Temple and Schur bounds for Fe₄ as a sulfide-bridged chain

Sites 1, 4 are Fe³⁺ (s = 5/2); sites 2, 3 are Fe²⁺ (s = 2). H = Σ J Sᵢ·Sⱼ over 3 bonds (model values, cm⁻¹):
J = 100 on 1–2, 2–3
J = 70 on 3–4
Bound E(S), the lowest energy of total spin S, and find the ground state's spin.

Bounds are rounded outwards (lower ones down, upper ones up), and the squared elements w and the terms of Schur's sum are rounded up. Errors and differences come from the printed numbers.

With S(…) summing spins, H is H₀ = 100 S(1,3)·S₂ plus V = 70 S₃·S₄. If S(1,3) and S(1,2,3) have spins a and b, H₀ has Kambe's levels ε = −50 a(a+1) + 50 b(b+1) − 300. Also 70 S₃·S₄ ≥ −70×2×(5/2 + 1) = −490.

By Weyl, a sector's nth level is at least its nth ε − 490; ρ is this bound for n = 2. Its first Kambe state has ⟨H⟩ = η ≥ E, where each bond of V adds J × projection factors × the dot product of the groups it joins. V's squared elements w to other states follow from 6j symbols, and only nonzero ones are listed. Temple gives E ≥ η − Σw/(ρ − η) if η < ρ. The Schur complement gives E ≥ L if L < ρ and Σ w/(ε − 490 − L) ≤ η − L.

S = 0, 5 multiplets: (a, b) = (9/2, 5/2) at ε = −1100, (7/2, 5/2) at −650, (5/2, 5/2) at −300, (3/2, 5/2) at −50, …
  η = −1100 + 70×(44/63)×(−35/4) = −13750/9, between −1527.78 and −1527.77, and ρ = −1140.
  To (7/2, 5/2) at −650: w = 70²×125/81 < 7562
  Temple: E ≥ −1527.78 − 7562/387.77 ≥ −1547.3.
  Schur: L = −1546.4 works, as 7562/406.4 ≤ 18.61 ≤ 18.62.

S = 1, 13 multiplets: (a, b) = (9/2, 5/2) at ε = −1100, (7/2, 3/2) at −900, (9/2, 7/2) at −750, (7/2, 5/2) at −650, …
  η = −1100 + 70×(44/63)×(−31/4) = −13310/9, between −1478.89 and −1478.88, and ρ = −1390.
  To (7/2, 3/2) at −900: w = 70²×35/27 < 6352
  To (9/2, 7/2) at −750: w = 70²×1760/3969 < 2173
  To (7/2, 5/2) at −650: w = 70²×4805/3969 < 5933
  To (7/2, 7/2) at −300: w = 70²×25/3969 < 30.87
  Temple: E ≥ −1478.89 − 14488.87/88.88 ≥ −1642.0, worse than Weyl's −1590.
  Schur: L = −1542.6 works, as 6352/152.6 + 2173/302.6 + 5933/402.6 + 30.87/752.6 ≤ 41.63 + 7.19 + 14.74 + 0.05 = 63.61 ≤ 63.71.

S = 2, 18 multiplets: (a, b) = (9/2, 5/2) at ε = −1100, (7/2, 3/2) at −900, (9/2, 7/2) at −750, (5/2, 1/2) at −700, …
  η = −1100 + 70×(44/63)×(−23/4) = −12430/9, between −1381.112 and −1381.111, and ρ = −1390.
  To (7/2, 3/2) at −900: w = 70²×10/3 < 16334
  To (9/2, 7/2) at −750: w = 70²×176/147 < 5866.7
  To (7/2, 5/2) at −650: w = 70²×2645/3969 < 3265.5
  To (7/2, 7/2) at −300: w = 70²×5/294 < 83.334
  Temple fails, as η ≥ ρ.
  Schur: L = −1528.2 works, as 16334/138.2 + 5866.7/288.2 + 3265.5/388.2 + 83.334/738.2 ≤ 118.192 + 20.357 + 8.412 + 0.113 = 147.074 ≤ 147.088.

S = 3, 20 multiplets: (a, b) = (9/2, 5/2) at ε = −1100, (7/2, 3/2) at −900, (9/2, 7/2) at −750, (5/2, 1/2) at −700, …
  η = −1100 + 70×(44/63)×(−11/4) = −11110/9, between −1234.45 and −1234.44, and ρ = −1390.
  To (7/2, 3/2) at −900: w = 70²×5 = 24500
  To (9/2, 7/2) at −750: w = 70²×880/441 < 9778
  To (7/2, 5/2) at −650: w = 70²×605/3969 < 747
  To (7/2, 7/2) at −300: w = 70²×25/882 < 138.9
  Temple fails, as η ≥ ρ.
  Schur: L = −1499.1 works, as 24500/109.1 + 9778/259.1 + 747/359.1 + 138.9/709.1 ≤ 224.57 + 37.74 + 2.09 + 0.2 = 264.6 ≤ 264.65.

Diagonalization certifies −1540.3703 ≤ E(0) ≤ −1540.3702. Errors from that upper end, relative to η − E ≈ −1527.77 + 1540.3702 = 12.6002, with Schur and Ritz keeping the lowest Kambe states exactly:
  Weyl: ≥ −1590 (394%)
  Temple: ≥ −1547.3 (55%)
  1 state: ≥ −1546.4 (48%), ≤ −1527.77 (100%)
  2 states: ≥ −1540.58 (1.7%), ≤ −1539.92 (3.6%)
  3 states: ≥ −1540.3759 (0.045%), ≤ −1540.357 (0.10%)
Second-order perturbation theory, −1527.77 − 7562/450 ≈ −1544.6, is too low by 34% of η − E.

For other spins Weyl gives E(4) ≥ −1590 from (9/2, 5/2), E(5) ≥ −1590 from (9/2, 5/2), E(6) ≥ −1240 from (9/2, 7/2), and no less for the rest. Schur improves that to E(4) ≥ −1453.5 and E(5) ≥ −1262.5. That leaves S = 0 and 1 open. With every sector diagonalized, E(0) ≤ −1540.3702 and any other spin has E ≥ −1511.43, so 0 is lowest, by at least 28.9402 cm⁻¹.